Uncertainty principles compared for a quadratic-plus-quartic potential in four dimensions

(a) A particle in four dimensions has H = −∇² + V with V = 2r⁴ + 2r² (ħ²/2m = 1). E₀ is its lowest energy with angular momentum ℓ = 1. Find which inequalities for the kinetic energy T bound E₀, and how well.
(b) As in (a), with ℓ = 2.

Bounds are rounded outwards (lower ones down, upper ones up). Gaps and percentages come from the rounded numbers as printed.

(a) Writing ψ = rYf(r), with Y a spherical harmonic, makes f a radial function in 6 dimensions, with ∇²f = f″ + 5f′/r and weight r⁵.

The radial field r^q has divergence (q + 5)r^(q − 1), so Cauchy–Schwarz gives 4T⟨r^(2q)⟩ ≥ (q + 5)²⟨r^(q − 1)⟩². The power means ⟨r^k⟩^(1/k) grow with k.

Hardy, q = −1. T ≥ 4⟨1/r²⟩, so H ≥ U = 2r⁴ + 2r² + 4/r², and
  r²(U − 47/6) = 2r⁶ + 2r⁴ − 47r²/6 + 4 = (r² − 5/6)²(2r² + 23/6) + (3/2)(r² − 17/18)² ≥ 0
gives E₀ ≥ 47/6 > 7.8333.

Coulomb, q = 0. With s = 1/⟨1/r⟩, T ≥ 25/(4s²), while ⟨r⁴⟩ ≥ s⁴ and ⟨r²⟩ ≥ s². So ⟨H⟩ ≥ F = 2s⁴ + 2s² + 25/(4s²), and
  s²(F − 51/5) = 2s⁶ + 2s⁴ − 51s²/5 + 25/4 = 2s²(s² − 1)² + 6(s² − 61/60)² + 29/600 ≥ 0
gives E₀ ≥ 51/5 = 10.2.

Heisenberg, q = 1. With s = √⟨r²⟩, T ≥ 9/s², while ⟨r⁴⟩ ≥ s⁴ and ⟨r²⟩ = s². So ⟨H⟩ ≥ F = 2s⁴ + 2s² + 9/s², and
  s²(F − 38/3) = 2s⁶ + 2s⁴ − 38s²/3 + 9 = 2s²(s² − 1)² + 6(s² − 11/9)² + 1/27 ≥ 0
gives E₀ ≥ 38/3 > 12.6666.

Upper bound. The mean energy of any trial state is at least E₀. The state f = e^(−ar²/2) has ⟨rⁿ⁺²⟩/⟨rⁿ⟩ = (n + 6)/(2a), and kinetic energy 3a. So ⟨H⟩ = 3a + 24/a² + 6/a, which has a minimum near a = 2.78, and a = 8/3 gives E₀ ≤ 8 + 27/8 + 9/4 = 109/8 = 13.625.

A more flexible state does better. Take f = (1 + 3r²/4)φ with φ = e^(−7r²/4), so that f′/φ = −21r³/8 − 2r. Averaging over the normalized φ², ⟨rⁿ⁺²⟩/⟨rⁿ⟩ = (n + 6)/7, so ⟨r²⟩ = 6/7, ⟨r⁴⟩ = 48/49, ⟨r⁶⟩ = 480/343 and ⟨r⁸⟩ = 5760/2401. Then
  norm = ⟨9r⁴/16 + 3r²/2 + 1⟩ = 27/49 + 9/7 + 1 = 139/49
  kinetic = ⟨441r⁶/64 + 21r⁴/2 + 4r²⟩ = 135/14 + 72/7 + 24/7 = 327/14
  potential = ⟨9r⁸/8 + 33r⁶/8 + 5r⁴ + 2r²⟩ = 6480/2401 + 1980/343 + 240/49 + 12/7 = 36216/2401
and E₀ ≤ (327/14 + 36216/2401)/(139/49) < 13.5511.

So 12.6666 ≤ E₀ ≤ 13.5511, a gap of 6.5% of the height above the bottom of the well. Numerically (uncertified) E₀ ≈ 13.54583. On the same scale the lower bounds 7.8333, 10.2000 and 12.6666 miss it by 42%, 25% and 6.5%, and the upper bounds 13.6250 and 13.5511 by 0.58% and 0.039%.

(b) Writing ψ = r²Yf(r), with Y a spherical harmonic, makes f a radial function in 8 dimensions, with ∇²f = f″ + 7f′/r and weight r⁷.

The radial field r^q has divergence (q + 7)r^(q − 1), so Cauchy–Schwarz gives 4T⟨r^(2q)⟩ ≥ (q + 7)²⟨r^(q − 1)⟩².

Hardy, q = −1. T ≥ 9⟨1/r²⟩, so H ≥ U = 2r⁴ + 2r² + 9/r², and
  r²(U − 38/3) = 2r⁶ + 2r⁴ − 38r²/3 + 9 = 2r²(r² − 1)² + 6(r² − 11/9)² + 1/27 ≥ 0
gives E₀ ≥ 38/3 > 12.666.

Coulomb, q = 0. With s = 1/⟨1/r⟩, T ≥ 49/(4s²), while ⟨r⁴⟩ ≥ s⁴ and ⟨r²⟩ ≥ s². So ⟨H⟩ ≥ F = 2s⁴ + 2s² + 49/(4s²), and
  s²(F − 123/8) = 2s⁶ + 2s⁴ − 123s²/8 + 49/4 = (s² − 5/4)²(2s² + 3) + 4(s² − 11/8)² ≥ 0
gives E₀ ≥ 123/8 = 15.375.

Heisenberg, q = 1. With s = √⟨r²⟩, T ≥ 16/s², while ⟨r⁴⟩ ≥ s⁴ and ⟨r²⟩ = s². So ⟨H⟩ ≥ F = 2s⁴ + 2s² + 16/s², and
  s²(F − 145/8) = 2s⁶ + 2s⁴ − 145s²/8 + 16 = 2s²(s² − 3/2)² + 8(s² − 181/128)² + 7/2048 ≥ 0
gives E₀ ≥ 145/8 = 18.125.

Upper bound. The state f = e^(−ar²/2) has ⟨rⁿ⁺²⟩/⟨rⁿ⟩ = (n + 8)/(2a), and kinetic energy 4a. So ⟨H⟩ = 4a + 40/a² + 8/a, which has a minimum near a = 2.96, and a = 3 gives E₀ ≤ 12 + 40/9 + 8/3 = 172/9 < 19.112.

A more flexible state does better. Take f = (1 + 5r²/4)φ with φ = e^(−15r²/8), so that f′/φ = −75r³/16 − 5r/4. Averaging over the normalized φ², ⟨rⁿ⁺²⟩/⟨rⁿ⟩ = 2(n + 8)/15, so ⟨r²⟩ = 16/15, ⟨r⁴⟩ = 64/45, ⟨r⁶⟩ = 512/225 and ⟨r⁸⟩ = 14336/3375. Then
  norm = ⟨25r⁴/16 + 5r²/2 + 1⟩ = 20/9 + 8/3 + 1 = 53/9
  kinetic = ⟨5625r⁶/256 + 375r⁴/32 + 25r²/16⟩ = 50 + 50/3 + 5/3 = 205/3
  potential = ⟨25r⁸/8 + 65r⁶/8 + 7r⁴ + 2r²⟩ = 1792/135 + 832/45 + 448/45 + 32/15 = 1184/27
and E₀ ≤ (205/3 + 1184/27)/(53/9) = 3029/159 < 19.051.

So 18.125 ≤ E₀ ≤ 19.051, a gap of 4.9% of the height above the bottom of the well. Numerically (uncertified) E₀ ≈ 19.0368. On the same scale the lower bounds 12.666, 15.375 and 18.125 miss it by 33%, 19% and 4.8%, and the upper bounds 19.112 and 19.051 by 0.40% and 0.075%.